Building a superpotential for a potential that changes its power, one function at a time

In the continuum in three dimensions, H = −∇² + V(r) (ħ = 1, mass ½), with V(r) = 4r√(1 + r). Bound the lowest level E with ℓ = 0 and with ℓ = 1 by factorizing H. Errors are relative to the kinetic energy.

Bounds are rounded outwards (lower ones down, upper ones up). Errors come from the printed numbers, unless stated otherwise.

For ℓ = 0 and any φ(r), let A = d/dr − 1/r + φ. On reduced radial functions H = A†A + L, where L = V + φ′ + 2φ/r − φ², so E ≥ inf L (Barta), as A†A ≥ 0. If the solution of Au = 0 has a finite norm and energy, it gives the upper bound ⟨L⟩. Maximizing inf L is a convex problem. Of 32 candidate terms, each step adds the one that does best and can be rounded and proved in interval arithmetic, with near ties going to the shorter formula. A few of the others, picked by rank, are compared with it, using unrounded and uncertified optima. The tables give each step's bounds, L at a few radii, and the time to round and prove the lower bound. Errors are measured from the middle of the node count's interval.

1. Alone, r/(4 + r²) leaves an error of 14%. Using r/√(1 + r²) instead would make it 1.2 times as large, and using r e^(−0.25r²) instead would make it 1.2 times as large. With φ = 9.4r/(4 + r²), L = 4r√(1 + r) + 28.2/(4 + r²) − 107.16r²/(4 + r²)² ≥ 7, tightest at r ≈ 1.0. Here u = r (4 + r²)^(−4.7).
2. Adding r e^(−0.25r²) removes 32% of the error. That gain would be 93% as large with e^(−5r), 85% with √(1 + r) and 65% with r/√(0.04 + r²). With φ = 24r/(4 + r²) − 3.62r e^(−0.25r²), L = 4r√(1 + r) + 72/(4 + r²) − 624r²/(4 + r²)² − 10.86e^(−0.25r²) + 1.81r²e^(−0.25r²) + 173.76r²e^(−0.25r²)/(4 + r²) − 13.1044r²e^(−0.5r²) ≥ 7.13, tightest at r ≈ 0 and 1.1. Here u = r (4 + r²)⁻¹² exp(−7.24e^(−0.25r²)).
3. Adding r e^(−25r²) removes 60% of the error. That gain would be 99% as large with e^(−5r), 93% with √(1 + r) and 80% with r/√(0.04 + r²). With φ = 24.8r/(4 + r²) − 3.972r e^(−0.25r²) + 0.3r e^(−25r²), φ′ = −24.8(2 + r)(r − 2)/(4 + r²)² + 1.986(r² − 2)e^(−0.25r²) + (0.3 − 15r²)e^(−25r²) and L ≥ 7.3, tightest at r ≈ 0.25, 0.88 and 2.7.

A validated node count gives 7.41141 < E < 7.41142, with a kinetic energy near 2.84.
step | lower | error | upper | error | L(0.1) | L(0.45) | L(0.78) | L(1.2) | L(2) | time
1 | 7 | 14% | 7.461 | 1.7% | 7.39 | 7.65 | 7.21 | 7.09 | 10.68 | 10 ms
2 | 7.13 | 9.9% | 7.4162 | 0.17% | 7.47 | 7.73 | 7.35 | 7.14 | 7.39 | 20 ms
3 | 7.3 | 3.9% | 7.4131 | 0.059% | 7.60 | 7.43 | 7.33 | 7.46 | 7.85 | 70 ms

Refitting without one term multiplies the final unrounded error by 3.9 (r/(4 + r²)), 2.9 (r e^(−0.25r²)) and 2.8 (r e^(−25r²)).

For ℓ = 1, L = V + φ′ + 4φ/r − φ².

1. Alone, r e^(−0.2r) leaves an error of 3.1%. Using r/√(4 + r²) instead would make it 2.9 times as large, and using r/(4 + r²) instead would make it 4.5 times as large. With φ = 2.21r e^(−0.2r), L = 4r√(1 + r) + 11.05e^(−0.2r) − 0.442r e^(−0.2r) − 4.8841r²e^(−0.4r) ≥ 11.04, tightest at r ≈ 0 and 1.2.
2. Adding r e^(−0.25r²) removes 57% of the error. That gain would be 97% as large with r/(4 + r²). With φ = 2.55r e^(−0.2r) − 0.326r e^(−0.25r²), L = 4r√(1 + r) + 12.75e^(−0.2r) − 0.51r e^(−0.2r) − 6.5025r²e^(−0.4r) − 1.63e^(−0.25r²) + 0.163r²e^(−0.25r²) + 1.6626r²e^(−0.05r(4 + 5r)) − 0.106276r²e^(−0.5r²) ≥ 11.117, tightest at r ≈ 0 and 1.5.
3. Adding √r removes 90% of the error. That gain would be 99.8% as large with √(0.2 + r). With φ = 2.604r e^(−0.2r) − 0.43r e^(−0.25r²) + 0.0205√r, φ′ = 0.5208(5 − r)e^(−0.2r) + 0.215(r² − 2)e^(−0.25r²) + 0.01025/√r and L ≥ 11.17, tightest at r ≈ 0.78 and 1.6.

A validated node count gives 11.175792 < E < 11.175793, with a kinetic energy near 4.35.
step | lower | error | upper | error | L(0.3) | L(0.74) | L(1.1) | L(1.5) | L(2) | time
1 | 11.04 | 3.1% | u ∉ L² | – | 11.26 | 11.16 | 11.05 | 11.15 | 11.89 | 10 ms
2 | 11.117 | 1.4% | u ∉ L² | – | 11.262 | 11.223 | 11.155 | 11.118 | 11.255 | 30 ms
3 | 11.17 | 0.13% | 11.17591 | 0.0027% | 11.1826 | 11.1703 | 11.1730 | 11.1707 | 11.2131 | 90 ms

At step 3 the dual optimum (uncertified), the lowest-energy distribution that these terms can't rule out, puts probabilities 0.51 and 0.49 at r ≈ 0.758 and 1.53. Its ⟨r⟩ ≈ 1.14 and ⟨V⟩ ≈ 6.82 compare with the true 1.14 and 6.82.

These factorizations alone put the excitation energy between 3.75 and 3.88.